Rydberg blockade on a king's graph with vacancies (16 atoms), at detuning Δ = −1

16 atoms sit on a square grid of spacing 1 (dots are empty):
  1  .  2  3  4
  5  6  7  8  .
  9 10  . 11 12
 13 14 15  . 16
A radius of 1.6 blockades 33 pairs. No such pair may be doubly excited. In units of half the Rabi frequency, H = −Σ σˣᵢ − Δk on the allowed configurations, where k counts excited atoms and Δ = −1. Bound the lowest energy E₀.

Bounds, including those on Hψ/ψ, ⟨k⟩ and the cliques' levels, are rounded outwards (lower ones down, upper ones up). Widths come from the printed bounds.

Keeping the blockade only inside the cliques {1,5,6}, {2,3,7,8}, {4}, {9,10,13,14}, {11,12,16}, {15} enlarges the space, which can only lower the energy. Each clique is then a superatom whose drive grows as √size, with lowest level −(−1 + √(1 + 4×4))/2 > −1.562, −(−1 + √(1 + 4×3))/2 > −1.303 and −(−1 + √(1 + 4×1))/2 > −0.619, so E₀ ≥ −2×1.562 − 2×1.303 − 2×0.619 = −6.968.

Off-diagonal elements are ≤ 0, so E₀ ≥ min Hψ/ψ for any ψ > 0 (Barta). The N(k) configurations with k excitations leave at most F(k) atoms free to be excited. Take ψ = 0.45ᵏ. Then Hψ/ψ (last column) is lowest for an excited set that leaves the most free:
k | N | such a set | its free atoms | F | −k/0.45 + k − 0.45F ≥
0 | 1 | {} | {1…16} | 16 | −7.2
1 | 16 | {1} | {2,3,4,7…16} | 13 | −7.08
2 | 87 | {1,4} | {2,7,9…16} | 10 | −6.95
3 | 200 | {1,2,4} | {9…16} | 8 | −7.27
4 | 202 | {1,2,4,12} | {9,10,13,14,15} | 5 | −7.14
5 | 82 | {1,2,4,9,15} | {12,16} | 2 | −7.02
6 | 12 | {1,2,4,9,12,15} | {} | 0 | −7.34
So this ψ gives E₀ ≥ −7.34. From above, ψ = 0.4ᵏ weights the rows by N×0.16ᵏ ≈ 1, 2.56, 2.23, 0.819, 0.132, 0.00860, 0.000201. The unrounded weights give ⟨k⟩ ≥ 1.488, so E₀ ≤ −(−1 + 2/0.4)⟨k⟩ ≤ −5.95.

Now let ψ be any function of k. Barta gives E₀ ≥ −7.1 if every ratio r(k) = ψ(k+1)/ψ(k) has F(k)r(k) ≤ 7.1 + k − k/r(k−1). Rounding each down:
  r(0) = 7.1/16 → 0.443
  r(1) = (7.1 + 1 − 1/0.443)/13 → 0.449
  r(2) = (7.1 + 2 − 2/0.449)/10 → 0.464
  r(3) = (7.1 + 3 − 3/0.464)/8 → 0.454
  r(4) = (7.1 + 4 − 4/0.454)/5 → 0.457
  r(5) = (7.1 + 5 − 5/0.457)/2 → 0.579
and finally 7.1 + 6 − 6/0.579 ≈ 2.7 ≥ 0. This is a tridiagonal eigenproblem with squared off-diagonals (k+1)F(k) = 16, 26, 30, 32, 25, 12. Rayleigh's upper bound replaces F(k) by its mean (k+1)N(k+1)/N(k), giving 16, 2²×87/16 ≈ 21.8, 3²×200/87 ≈ 20.7, 4²×202/200 ≈ 16.2, 5²×82/202 ≈ 10.1, 6²×12/82 ≈ 5.27.

Barta's and Rayleigh's bounds, each optimized separately, with parameters counted after symmetry and widths relative to the 6.0826 that driving provably gains:
  ψ(k), from the two tridiagonal eigenvalues (6 parameters): [−7.0901, −5.9647], 19%
  a factor per excited atom (16 parameters): [−6.7502, −6.0733], 11%
  × a function of k (21 parameters, 0.1 s): [−6.4472, −6.0757], 6.1%
  × a factor per free atom (33 parameters, 0.2 s): [−6.1313, −6.0824], 0.80%
  × pair factors at distance 2 in the blockade graph (67 parameters, 1 s): [−6.1066, −6.0825], 0.40%
  eigenvector (all 600 configurations): [−6.0827, −6.0826]

Elsewhere ψ(k) gives [−3.45, −3.21] at Δ = −4, [−9.60, −7.77] at Δ = 0, [−17.09, −14.58] at Δ = 2 and [−120.61, −120.26] at Δ = 20. For large Δ the ends approach −6Δ − 12/Δ and −6Δ − 5.27/Δ.